How strongly can an electron–hole liquid bind?

Electrons of charge −1 and mass 1 neutralize holes of charge 1 and principal masses 4, 4 and 12, in three dimensions, with Coulomb forces, in Hartree units. Both are fermions, whose numbers of flavours (spins and valleys, electrons first) are (1, 2), (1, 4), (1, 8), (2, 1) or (6, 8). We bound e, the least energy per hole over all numbers of particles.

The ratios of lower to upper bounds come from the printed numbers, and are rounded up.

Freeze one species, and let the other, with ν flavours and density ρ, move among them. By the Lieb–Thirring inequality its kinetic energy is at least K∫ρ^(5/3), with K = 0.3(6π²/(1.456ν))^(2/3)/m, where the geometric mean mass m is 1 for electrons and 5.769 for holes. Each step is rounded to the safe side.

Baxter's inequality bounds the whole Coulomb energy by −pΣ1/Dᵢ, Dᵢ being a moving particle's distance to the nearest frozen one, and p = 3. Add and subtract μ for each moving particle. Minimizing over ρ, the well (p/r − μ)₊ around each frozen particle costs at most w/√μ, with w = (π²/2)(0.6/K)^(3/2)p³. So e ≥ −μ − w/√μ.

Flavours | (1, 2) | (1, 4) | (1, 8) | (2, 1) | (6, 8)
electrons move: K | 3.547 | 3.547 | 3.547 | 2.235 | 1.074
w | 9.270 | 9.270 | 9.270 | 18.54 | 55.64
best μ | 2.78 | 2.78 | 2.78 | 4.41 | 9.18
e ≥ | −8.34 | −8.34 | −8.34 | −13.3 | −27.6
holes move: K | 0.3874 | 0.2440 | 0.1537 | 0.6150 | 0.1537
w | 256.9 | 513.8 | 1028 | 128.4 | 1028
best μ | 25.5 | 40.4 | 64.2 | 16.0 | 64.2
e ≥ | −76.4 | −122 | −193 | −48.1 | −193

Thomas–Fermi theory keeps the screening. By Teller's theorem its molecules lie above their separate atoms. For an atom of charge z, any screened potential zχ(br)/r with χ(0) = 1 gives E ≥ −1.6π(0.6/K)^(3/2)z^(5/2)I/√b − z²bJ/2, with I = ∫χ^(5/2)dy/√y and J = ∫χ′²dy. The best b turns that into −cz^(7/3)/K.

χ(y) | I, a Beta function | J | c ≤
(1 − y), cut at 1 | B(1/2, 7/2) = 0.9817 | 1 | 2.609
(1 − y)⁷, cut at 1 | B(1/2, 37/2) = 0.4149 | 49/13 | 2.287
(1 + y)^(−1) | B(1/2, 2) = 1.3333 | 1/3 | 2.219
(1 + y)^(−6) | B(1/2, 29/2) = 0.4695 | 36/13 | 2.241

By the Lieb–Oxford inequality, exchange and correlation gain at most 1.64∫ρ^(4/3). A share x of the kinetic energy caps that at 1.64²/(4xK) for each moving particle. So e ≥ −a/(1 − x) − s/x, which at best is −(√a + √s)², with the atoms' a = 2.219/K and s = 0.6724/K. Finally, split H = (T₁ + θV) + (T₂ + (1 − θ)V) to use both kinetic energies. Bounds −A and −B go with the coupling's square, so e ≥ −θ²A − (1 − θ)²B, or −AB/(A + B) at best.

Flavours | (1, 2) | (1, 4) | (1, 8) | (2, 1) | (6, 8)
electrons move: a | 0.6256 | 0.6256 | 0.6256 | 0.9929 | 2.067
s | 0.1896 | 0.1896 | 0.1896 | 0.3009 | 0.6261
e ≥ | −1.51 | −1.51 | −1.51 | −2.39 | −4.97
holes move: a | 5.728 | 9.095 | 14.44 | 3.609 | 14.44
s | 1.736 | 2.756 | 4.375 | 1.094 | 4.375
e ≥ | −13.8 | −21.9 | −34.8 | −8.68 | −34.8
electrons' θ, by Teller | 0.90 | 0.94 | 0.96 | 0.78 | 0.88
e ≥, both, by Baxter | −7.52 | −7.81 | −8.00 | −10.5 | −24.2
e ≥, both, by Teller | −1.37 | −1.42 | −1.45 | −1.88 | −4.35

From above, distant excitons with a spherical 1s orbital and the direction-averaged reduced mass 36/43 give e ≤ −0.4186. Fermi seas at hole density n give tn^(2/3) − un^(1/3), or −u²/(4t) at best.

Flavours | (1, 2) | (1, 4) | (1, 8) | (2, 1) | (6, 8)
t, kinetic | 5.056 | 4.872 | 4.756 | 3.662 | 1.578
u, exchange | 1.650 | 1.501 | 1.383 | 1.645 | 0.9653
e ≤, seas | −0.134 | −0.115 | −0.100 | −0.184 | −0.147
best lower/best upper | 3.28 | 3.40 | 3.47 | 4.50 | 10.4

So the matter is stable, and its binding is known to within a factor that runs from 3.28 to 10.4.